Is there a complete gap above band 4 of a body-centred cubic lattice with space group Im3̄m?

An atom in the infinite continuum has H = −∇² + V with

V = −[cos(x + y) + cos(x − y) + cyclic].

Lengths are in units of a/2π and energies of (2πħ/a)²/2m, for a cube of side a. Reciprocal vectors G = (h, j, l) have integer entries with h + j + l even, and |G|² = h² + j² + l². Bound Δ = min E₅(k) − max E₄(k), over the whole Brillouin zone of the primitive cell. “+ cyclic” adds the two images, under x → y → z → x, of all the terms before it in its sum.

Bounds are rounded outwards (lower ones down, upper ones up), and squared distances are rounded up. Percentages and bounds on Δ come from the printed numbers, unless marked “before rounding” or “by slope”.

Term by term, V ≥ v = −(1×6) = −6. Treated as separate oscillators (uncertified), the wells give Δ ≈ 2.8.

well at (in units of π) | per primitive cell | V | curvatures κ | quanta √(2κ) | lowest level
(0, 0, 0) | 1 | −6.00 | 4.00, 4.00, 4.00 | 2.83, 2.83, 2.83 | −1.76

Symmetry and time reversal leave 1/48 of the zone, a tetrahedron with corners Γ = (0, 0, 0), N = (1/2, 1/2, 0), P = (1/2, 1/2, 1/2) and H = (1, 0, 0), where |k|² ≤ 1. Plane waves up to a cutoff give upper bounds. On the rest H(k) ≥ d(G) = (|G| − |k|max)² − 6. If every d exceeds 1.7, subtracting Σ V|G⟩⟨G|V/(d − 1.7) over them (Schur) gives a lower matrix, whose levels below 1.7 are lower bounds at every k. Where a coarse search puts the edges, the two matrices give:

G² up to | waves | least d | E₄ at N | E₅ at Γ
4 | 19 | (√6 − 1.00)² − 6 ≈ −3.9 | ≤ 0.804, no lower bound | ≤ 1.391, no lower bound
10 | 79 | (√12 − 1.00)² − 6 ≈ 0.1 | ≤ 0.166, no lower bound | ≤ 0.972, no lower bound
16 | 141 | (√18 − 1.00)² − 6 ≈ 4.5 | [0.122, 0.143] | [0.940, 0.952]
26 | 321 | (√30 − 1.00)² − 6 ≈ 14.0 | [0.138292, 0.138324] | [0.949872, 0.949885]

With 321 waves, the symmetry points and corners show that Δ ≤ 0.95 − 0.138 = 0.812:

k | levels for V = 0 | lower bands, roughly | E₄ | E₅
Γ | 0, 2 (×12) | −2.19, 0.14, 0.14 | [0.137, 0.138] | [0.949, 0.950]
N | 1/2 (×2), 3/2 (×4) | −2.17, −0.10, 0.05 | [0.138, 0.139] | [1.235, 1.236]
P | 3/4 (×4), 11/4 (×12) | −2.17, 0.01, 0.01 | [0.006, 0.007] | [1.596, 1.597]
H | 1 (×6) | −2.16, −0.04, −0.04 | [−0.042, −0.040] | [1.559, 1.560]

In between, use that H(k) − |k|² is affine in k. Cut the domain into eight cells and freeze the four lowest states of each centre. Their top Ritz value is at least E₄ and convex in k, so the corners prove E₄ ≤ 0.335:

corners (worst 6 cells) | top Ritz value there
Γ, (1/4, 1/4, 0), (1/4, 1/4, 1/4), (1/2, 0, 0) | 0.335, 0.181, 0.224, 0.232
(1/2, 0, 0), N, (3/4, 1/4, 1/4), (3/4, 1/4, 0) | 0.177, 0.326, 0.139, 0.069
(1/2, 0, 0), N, (1/2, 1/4, 1/4), (3/4, 1/4, 1/4) | 0.195, 0.308, 0.156, 0.136
(1/2, 1/4, 1/4), N, P, (3/4, 1/4, 1/4) | 0.131, 0.291, 0.207, 0.208
(1/4, 1/4, 1/4), N, (1/2, 1/4, 1/4), (1/2, 0, 0) | 0.231, 0.268, 0.133, 0.251
(1/4, 1/4, 1/4), N, P, (1/2, 1/4, 1/4) | 0.174, 0.260, 0.142, 0.155

For E₅, cut the domain afresh, and in each cell add to the lower matrix a large multiple of the projector on the centre's four lowest states. That has rank four, so the least eigenvalue μ is still at most E₅. For any point c, μ − |k − c|² is concave in k, so its least value at the corners bounds the whole cell. With rounded entries this gives E₅ ≥ 0.927:

corners (worst 6 cells) | μ there | c | squared distance to c | least difference
Γ, (1/8, 1/8, 0), (1/8, 1/8, 1/8), (1/8, 0, 0) | 0.927, 1.013, 1.034, 0.978 | Γ | 0, 0.032, 0.047, 0.016 | 0.927
(1/8, 0, 0), (1/8, 1/8, 0), (1/8, 1/8, 1/8), (1/4, 0, 0) | 0.980, 1.010, 1.028, 1.073 | (1/8, 0, 0) | 0, 0.016, 0.032, 0.016 | 0.980
(1/2, 0, 0), N, P, H | 1.352, 1.097, 1.093, 1.350 | (0.62, 0.38, 0.25) | 0.222, 0.092, 0.092, 0.352 | 0.998
(1/8, 1/8, 0), (1/4, 1/4, 0), (1/8, 1/8, 1/8), (1/4, 0, 0) | 1.014, 1.143, 1.029, 1.061 | (0.12, 0.12, 0) | 0.001, 0.034, 0.016, 0.032 | 1.013
(1/8, 1/8, 1/8), (1/4, 1/4, 0), (1/4, 1/4, 1/4), (1/4, 0, 0) | 1.037, 1.134, 1.212, 1.044 | (0.18, 0.07, 0.07) | 0.010, 0.043, 0.070, 0.015 | 1.027
(1/4, 0, 0), (1/4, 1/4, 0), (1/4, 1/4, 1/4), (1/2, 0, 0) | 1.070, 1.111, 1.151, 1.354 | (0.25, 0.04, 0.04) | 0.004, 0.046, 0.089, 0.066 | 1.062

Conversely, E₄ ≥ 0.138292 at N and E₅ ≤ 0.949885 at Γ, so Δ ≤ 0.811593. The slack is the distance to that, as a share of its size. Now bisect the worst cell repeatedly, each half keeping its parent's bound if that is better. Here the corner values and distances aren't rounded. For comparison, the last column uses only that √(E + 6) has slope at most 1 in k, with at least as many cells.

cells | max E₄ ≤ | min E₅ ≥ | Δ ≥ | slack | time | Δ ≥, by slope
1 + 1 | 0.652 | 0.666 | 0.014 | 98% | 0.1 s | −4.728
8 + 8 | 0.335 | 0.927 | 0.592 | 27% | 1.0 s | −1.961
40 + 40 | 0.194 | 0.949 | 0.755 | 7.0% | 5.2 s | −0.767
200 + 40 | 0.149 | 0.949 | 0.800 | 1.4% | 8.6 s | −0.015
800 + 40 | 0.1396 | 0.9498 | 0.8102 | 0.17% | 22 s | 0.392

So 0.8102 ≤ Δ ≤ 0.811593, and the gap is complete. Before rounding, the cutoff's uncertainty in the two levels behind the upper bound makes up 3.3% of this interval. Discarding the cells whose bounds rule them out puts the minimum within 0.004 of Γ, up to symmetry. The oscillator estimate is about 3.5 times the gap.

The same proof at other depths gives:

V scaled by | max E₄ | min E₅ | Δ
0.25 | [1.692, 1.695] | [1.228, 1.233] | [−0.467, −0.459]
0.5 | [1.272, 1.277] | [1.272, 1.273] | [−0.005, 0.001]
0.75 | [0.750, 0.758] | [1.077, 1.078] | [0.319, 0.328]
1 | [0.138292, 0.1396] | [0.9498, 0.949885] | [0.8102, 0.811593]

The gap opens between 0.25 and 0.75 times this depth.